Building the Kantorovich potential of three electrons on 6 sites of a square lattice

A finite lattice model has three electrons, at most one per site. The sites are A (0,0), B (1,0), C (0,1), D (1,1), E (0,2), F (1,2):

  A B
  C D
  E F

The Coulomb pair energy 60/r is rounded to w = 60, 42, 30, 27 at squared distances r² = 1, 2, 4, 5. The mean occupations are ρ = A 0.95, B 0.7, C 0.65, D 0.35, E 0.2, F 0.15. A plan is a mixture of configurations (lists of occupied sites) with these means, and V is the least mean repulsion of any plan. No quantum state with these occupations has less.

The pair energies are
   B  C  D  E  F
A 60 60 42 30 27
B    42 60 27 30
C       60 60 42
D          42 60
E             60

Given any potential u on the sites, call a configuration's repulsion minus its sum of u its net energy. If c is the lowest of the 20 net energies, averaging gives V ≥ c + Σ u_i ρ_i. Start from the Hartree potential Σ_{j≠i} w_ij ρ_j, rounded: u = A 106, B 115, C 126, D 138, E 110, F 107. The lowest is ADE, with c = 114 − 106 − 138 − 110 = −240, so V ≥ −240 + 349.45 = 109.45.

If every lowest configuration has at most k electrons in a set S, but ρ(S) > k, raising u on S by δ gains δ(ρ(S) − k), until a fuller configuration ties. Each step scans many sets for an S with a large gain. It lists the configurations that are lowest, then one that ties with them soonest and its present net energy.
1. S = AC has ρ = 1.6 but gets 1 from ADE. ACF has 2 there, at 129 − 106 − 126 − 107 = −210, so δ = 30. Now u = (136, 115, 156, 138, 110, 107), c = −270, V ≥ 127.45.
2. S = AB has ρ = 1.65 but gets 1 from ACF, ADE. ABC has 2 there, at 162 − 136 − 115 − 156 = −245, so δ = 25. Now u = (161, 140, 156, 138, 110, 107), c = −295, V ≥ 143.7.
3. S = BD has ρ = 1.05 but gets at most 1 from ABC, ACF, ADE. ABD has 2 there, at 162 − 161 − 140 − 138 = −277, so δ = 18. Now u = (161, 158, 156, 156, 110, 107), c = −313, V ≥ 144.6.
4. S = F has ρ = 0.15 but gets none from ABC, ABD, ADE. ABF has 1 there, at 117 − 161 − 158 − 107 = −309, so δ = 4. Now u = (161, 158, 156, 156, 110, 111), c = −313, V ≥ 145.2.
5. S = CDF has ρ = 1.15 but gets 1 from ABC, ABD, ABF, ADE. ACD has 2 there, at 162 − 161 − 156 − 156 = −311, so δ = 2. Now u = (161, 158, 158, 158, 110, 113), c = −315, V ≥ 145.5.

The lowest configurations can now be mixed into ρ, and such a plan attains the bound:
probability | configuration | repulsion | sum of u
0.5 | ABC | 60 + 60 + 42 = 162 | 477
0.2 | ADE | 42 + 30 + 42 = 114 | 429
0.1 | ABF | 60 + 27 + 30 = 117 | 432
0.1 | ACD | 60 + 42 + 60 = 162 | 477
0.05 | ABD | 60 + 42 + 60 = 162 | 477
0.05 | BCF | 42 + 30 + 42 = 114 | 429
Hence V = 0.5·162 + 0.2·114 + 0.1·117 + 0.1·162 + 0.05·162 + 0.05·114 = 145.5, which is 29.14 below the mean field, Σ_{i<j} w_ij ρ_i ρ_j ≈ 174.64. Relative to that 29.14, the gap was 124% initially, 62% after step 1, 3.1% after step 3 and 1.0% after step 4.

A state with this density exceeds V by its mean net energy above c. The next configurations are ABE (3 above), BCD (3 above), ACF (12 above), ADF (12 above), BCE (18 above) and BDE (18 above). So any state with this density, quantum or classical, whose repulsion is at most 145.8 has at least 90% of its probability on the six lowest ones.